Li₃He¹⁰⁺ as a chain with a short middle bond: a lower bound from the local energy of a combination of Slater functions

An electron moves around these fixed nuclei, with positions (x, y, z) in bohr:
  1: charge 2 at (0, 0, −2.18)
  2: charge 3 at (0, 0, −0.88)
  3: charge 3 at (0, 0, 0.12)
  4: charge 3 at (0, 0, 1.42)
E is the ground-state energy. In atomic units, without the constant repulsion between the nuclei, H = −∇²/2 + V, where V is the sum over the nuclei of −(charge)/(distance from the nucleus). Write Δ for ∇².
A variational calculation with many Gaussians gives E ≈ −11.15 (computed). The task is to prove a lower bound without a basis set.

Terms that are alike share a coefficient, and are written as sums:
  Σ is over all the nuclei
  Σ_C is over nucleus 3
  Σ_D is over nucleus 4
  Σ_K is over the pair (2, 3), 1.0 apart
  Σ_L is over the pair (1, 2), 1.3 apart
  Σ_M is over the pair (3, 4), 1.3 apart
Inside a sum, a is the electron's distance from the first nucleus and b from the second. So |∇a| = 1 and Δa = 2/a, and c = ∇a·∇b is the cosine of the angle between the directions to the two nuclei. Also r² = x² + y² + z².

For a positive function P, which may have cusps but no kink across a surface, the local energy of φ = P is
  W = Hφ/φ = V − ΔP/(2P).
For any state ψ, integration by parts gives ⟨ψ|H − W|ψ⟩ = ∫|∇ψ − ψ∇φ/φ|²/2 ≥ 0, so E ≥ inf W (Barta's inequality). If P is a linear combination of fixed functions, W ≥ a given bound is one linear constraint on the coefficients for each point, so the best bound comes from linear programs, and needs no integrals. Only a few constraints are active. Adding a multiple of f to P changes W at the rate ((V − W)f − Δf/2)/P. The sum of these rates, weighted by the active constraints' Lagrange multipliers, is the rate at which the best bound starts to change, so it gives the coefficient's sign. The exception is an f that outgrows P far away, as a negative coefficient would then make P negative. Limits are for ε → 0⁺. Where W diverges, the constraint is that its leading coefficient is not negative, and the rates are those of that coefficient. The rates use the printed coefficients. Multipliers and optimized values are only computed. The multipliers add up to 1, apart from those where W diverges, and negligible ones are left out. “Proved” means that P > 0 and W ≥ the bound were verified for all configurations by interval arithmetic on boxes, with 1/r as a coordinate far away, and with each pole bounded through its coefficient. Proved bounds are rounded down, and the gaps and their percentages come from the bounds and E as printed.

Far away, W tends to −k²/2 if P falls off as exp(−kr), so the bound can only approach E if k ≤ √(−2E) ≈ 4.72. Start with equal orbitals on all the nuclei, P = Σ(exp(−4.3a)). At a nucleus, W has a pole with coefficient 4.3/P minus the charge. For one nucleus of each kind:
  nucleus 1: P ≈ 1.004, coefficient 2.283
  nucleus 2: P ≈ 1.017, coefficient 1.228
  nucleus 3: P ≈ 1.017, coefficient 1.228
  nucleus 4: P ≈ 1.004, coefficient 1.283
No pole is negative, and E ≥ −15.5 is proved, which leaves a gap of 4.4 to the computed E. W is lowest at (0, 0, −0.38), 0.50 from nuclei 2 and 3, which is constraint (1).

Each new term comes from a scan of simple ones, with exponents and constants sized from the variational calculation. Every candidate in turn is added, with all the coefficients roughly optimized, and is set aside if that fails or makes them very large. One of the rest is picked by how close its bound comes to the computed E, with a penalty for a long formula. The other candidates shown are sampled afterwards, favouring those that gain, but leaving out any that beat it or nearly tie. Pairs of the candidates shown are tried too, though some may be skipped. A pair is kept only if it looks clearly better than those tried that include the term picked and have no tiny coefficient. The search also tries dropping a term that it added earlier. These tries are reported only when they are adopted.

Round 1. About 110 candidates are tried for a term βf, including these:
  f = Σ_M(exp(−4.3b)/(0.5 + a)), Δf = Σ_M((−8.6/(b(0.5 + a)) + 18.49/(0.5 + a) − 2/(a(0.5 + a)²) + 8.6c/(0.5 + a)² + 2/(0.5 + a)³) exp(−4.3b)).
  f = exp(−4.3√(0.5 + r²)), Δf = (18.49r²/(0.5 + r²) + 4.3r²/((0.5 + r²)√(0.5 + r²)) − 12.9/√(0.5 + r²)) exp(−4.3√(0.5 + r²)).
  f = Σ_L(exp(−2.15a − 4.3b)), Δf = Σ_L((−4.3/a − 8.6/b + 4.6225(5 + 4c)) exp(−2.15a − 4.3b)).
  f = Σ_D(a² exp(−4.3a)), Δf = Σ_D((6 − 25.8a + 18.49a²) exp(−4.3a)). It outgrows P far away, so β ≥ 0.
With all the coefficients optimized again:
  f | rate at (1) | best β | bound
  Σ_M(exp(−4.3b)/(0.5 + a)) | −0.018 | no gain (meaning under about 1% of what is left to gain)
  exp(−4.3√(0.5 + r²)) | 0.82 | 7.5 | −13.7
  Σ_L(exp(−2.15a − 4.3b)) | −0.11 | −1.2 | −15.3
  Σ_D(a² exp(−4.3a)) | −0.014 | no gain
Keep exp(−4.3√(0.5 + r²)), so that P = Σ(exp(−4.3a)) + β exp(−4.3√(0.5 + r²)).
With β = 7, E ≥ −13.8 is proved, which leaves a gap of 2.7.
At the optimum, the active constraint is:
  (1) (0.002, 0, −0.556), 0.32 from nucleus 2: multiplier 1

Round 2. About 110 candidates are tried for a term γf, including these:
  f = Σ_M((a − b)² exp(−2.15a − 2.15b)), Δf = Σ_M((4(a − b)/a − 4.3(a − b)²/a − 4(a − b)/b − 4.3(a − b)²/b + 4(1 − c) + 9.245(1 + c)(a − b)²) exp(−2.15a − 2.15b)).
  f = Σ_K(exp(−0.86a − 3.44b)), Δf = Σ_K((−1.72/a − 6.88/b + 0.7396(17 + 8c)) exp(−0.86a − 3.44b)).
  f = Σ_M(exp(−2.15a − 2.15b)), Δf = Σ_M((−4.3/a − 4.3/b + 9.245(1 + c)) exp(−2.15a − 2.15b)).
  f = z² exp(−4.3√(0.5 + r²))/(0.5 + r²), Δf = (2/(0.5 + r²) − 30.1z²/((0.5 + r²)√(0.5 + r²)) − 14z²/(0.5 + r²)² + 18.49r²z²/(0.5 + r²)² + 21.5r²z²/((0.5 + r²)²√(0.5 + r²)) + 8r²z²/(0.5 + r²)³) exp(−4.3√(0.5 + r²)).
With all the coefficients optimized again:
  f | rate at (1) | best γ | bound
  Σ_M((a − b)² exp(−2.15a − 2.15b)) | −0.078 | −3.1 | −13.48
  Σ_K(exp(−0.86a − 3.44b)) | 0.28 | 0.41 | −13.62
  Σ_M(exp(−2.15a − 2.15b)) | −0.057 | no gain
  z² exp(−4.3√(0.5 + r²))/(0.5 + r²) | 0.17 | 3.7 | −13.30
Keep z² exp(−4.3√(0.5 + r²))/(0.5 + r²), so that P = Σ(exp(−4.3a)) + β exp(−4.3√(0.5 + r²)) + γz² exp(−4.3√(0.5 + r²))/(0.5 + r²).
With γ = 4 and β = 1, E ≥ −13.4 is proved, which leaves a gap of 2.3.

Round 3. About 110 candidates are tried for a term δf, including these:
  f = Σ_K((a − b) exp(−4.3a)), Δf = Σ_K((2/a − 8.6(a − b)/a − 2/b + 8.6(c − 1) + 18.49(a − b)) exp(−4.3a)).
  f = Σ_C(a³ exp(−4.3a)), Δf = Σ_C((12a − 34.4a² + 18.49a³) exp(−4.3a)). It outgrows P far away, so δ ≥ 0.
  f = Σ_L(exp(−2.15a − 2.15b)), Δf = Σ_L((−4.3/a − 4.3/b + 9.245(1 + c)) exp(−2.15a − 2.15b)).
  f = Σ_L((a − b)² exp(−2.15a − 2.15b)), Δf = Σ_L((4(a − b)/a − 4.3(a − b)²/a − 4(a − b)/b − 4.3(a − b)²/b + 4(1 − c) + 9.245(1 + c)(a − b)²) exp(−2.15a − 2.15b)).
  f = Σ_K(exp(−2.15a − 4.3b)), Δf = Σ_K((−4.3/a − 8.6/b + 4.6225(5 + 4c)) exp(−2.15a − 4.3b)).
  f = Σ_M((b − a) exp(−4.3b)), Δf = Σ_M((−2/a + 2/b − 8.6(b − a)/b + 8.6(c − 1) + 18.49(b − a)) exp(−4.3b)).
  f = Σ_M(exp(−0.86a − 3.44b)), Δf = Σ_M((−1.72/a − 6.88/b + 0.7396(17 + 8c)) exp(−0.86a − 3.44b)).
With all the coefficients optimized again:
  f | best δ | bound
  Σ_K((a − b) exp(−4.3a)) | −0.36 | −13.13
  Σ_C(a³ exp(−4.3a)) | 3.5 | −13.18
  Σ_L(exp(−2.15a − 2.15b)) | 0.23 | −12.52
  Σ_L((a − b)² exp(−2.15a − 2.15b)) | −1.1 | −12.50
  Σ_K(exp(−2.15a − 4.3b)) | no gain
  Σ_M((b − a) exp(−4.3b)) | no gain
  Σ_M(exp(−0.86a − 3.44b)) | no gain
Keep Σ_L((a − b)² exp(−2.15a − 2.15b)), so that P = Σ(exp(−4.3a)) + β exp(−4.3√(0.5 + r²)) + γz² exp(−4.3√(0.5 + r²))/(0.5 + r²) + δ Σ_L((a − b)² exp(−2.15a − 2.15b)).
With δ = −1, γ = 10 and β = 4, E ≥ −12.52 is proved, which leaves a gap of 1.4.
At the optimum, the active constraints are:
  (1) (0, 0, 0.95), 0.47 from nucleus 4: multiplier 0.62
  (2) (0.13, 0, −0.07), 0.23 from nucleus 3: multiplier 0.27
  (3) (0.44, 0, −1.11), 0.50 from nucleus 2: multiplier 0.11

Round 4. So far k = 4.3. Try other values in P = Σ(exp(−ka)) + β exp(−k√(0.5 + r²)) + γz² exp(−k√(0.5 + r²))/(0.5 + r²) + δ Σ_L((a − b)² exp(−0.5ka − 0.5kb)), optimizing the coefficients for each:
  k = 3.3: −12.77
  k = 3.7: −12.44
  k = 4.1: −12.30
  k = 4.3: −12.50
  k = 4.4: −12.71
  k = 4.7: −13.50
Keep k = 4.1, so that P = Σ(exp(−4.1a)) + β exp(−4.1√(0.5 + r²)) + γz² exp(−4.1√(0.5 + r²))/(0.5 + r²) + δ Σ_L((a − b)² exp(−2.05a − 2.05b)).
With δ = −1.8, γ = 6 and β = 2.5, E ≥ −12.33 is proved, which leaves a gap of 1.2.
At the optimum, the active constraints are:
  (1) (0, 0, 0.93), 0.49 from nucleus 4: multiplier 0.44
  (2) (0, 0, −0.11), 0.23 from nucleus 3: multiplier 0.39
  (3) (0.39, 0, −1.01), 0.41 from nucleus 2: multiplier 0.11
  (4) (0, 0, −0.6), 0.28 from nucleus 2: multiplier 0.06

Round 5. About 110 candidates are tried for a term ηf, including these:
  f = Σ_K((b² − a²) exp(−6b)), Δf = Σ_K((12a²/b − 36b − 36a² + 24ac + 36b²) exp(−6b)).
  f = Σ_K((a + b)² exp(−2.05a − 2.05b)), Δf = Σ_K((4(a + b)/a − 4.1(a + b)²/a + 4(a + b)/b − 4.1(a + b)²/b + 4(1 + c) − 16.4(1 + c)(a + b) + 8.405(1 + c)(a + b)²) exp(−2.05a − 2.05b)). It outgrows P far away, so η ≥ 0.
  f = Σ_C(a² exp(−15a)), Δf = Σ_C((6 − 90a + 225a²) exp(−15a)).
  f = Σ_K((b − a) exp(−4.1b)), Δf = Σ_K((−2/a + 2/b − 8.2(b − a)/b + 8.2(c − 1) + 16.81(b − a)) exp(−4.1b)).
With all the coefficients optimized again:
  f | rates at (1), (2), (3), (4) | weighted sum | best η | bound
  Σ_K((b² − a²) exp(−6b)) | 0.53, 5.2, −0.022, 0.17 | 2.3 | 0.14 | −12.14
  Σ_K((a + b)² exp(−2.05a − 2.05b)) | −0.034, −1.7, 1.3, −1.6 | −0.63 | no gain
  Σ_C(a² exp(−15a)) | −0.00095, 0.056, −0.0000096, −0.0016 | 0.021 | 2.4 | −12.28
  Σ_K((b − a) exp(−4.1b)) | 0.40, 2.9, −0.039, 0.86 | 1.4 | 0.22 | −12.12
Keep Σ_K((b − a) exp(−4.1b)), so that P = Σ(exp(−4.1a)) + β exp(−4.1√(0.5 + r²)) + γz² exp(−4.1√(0.5 + r²))/(0.5 + r²) + δ Σ_L((a − b)² exp(−2.05a − 2.05b)) + η Σ_K((b − a) exp(−4.1b)).
With η = 0.23, δ = −1, γ = 7 and β = 2.5, E ≥ −12.16 is proved, which leaves a gap of 1.0.

So far, P = Σ(exp(−4.1a)) + 2.5 exp(−4.1√(0.5 + r²)) + 7z² exp(−4.1√(0.5 + r²))/(0.5 + r²) − Σ_L((a − b)² exp(−2.05a − 2.05b)) + 0.23 Σ_K((b − a) exp(−4.1b))
gives E ≥ −12.16. The gap is 9.1% of the binding energy, −E.

The search went further. Those steps are left out, as each gained little or was not proved, but they did lead to a better bound. The best one proved is E ≥ −12.05, which leaves a gap of 0.90, and comes from
  P = Σ(exp(−4.1a)) + 2.6 exp(−4.1√(0.5 + r²)) + 9z² exp(−4.1√(0.5 + r²))/(0.5 + r²) − Σ_L((a − b)² exp(−2.05a − 2.05b)) + 0.2 Σ_K((b − a) exp(−4.1b)) − 0.6z² exp(−4.1√(0.2 + r²))/(0.2 + r²).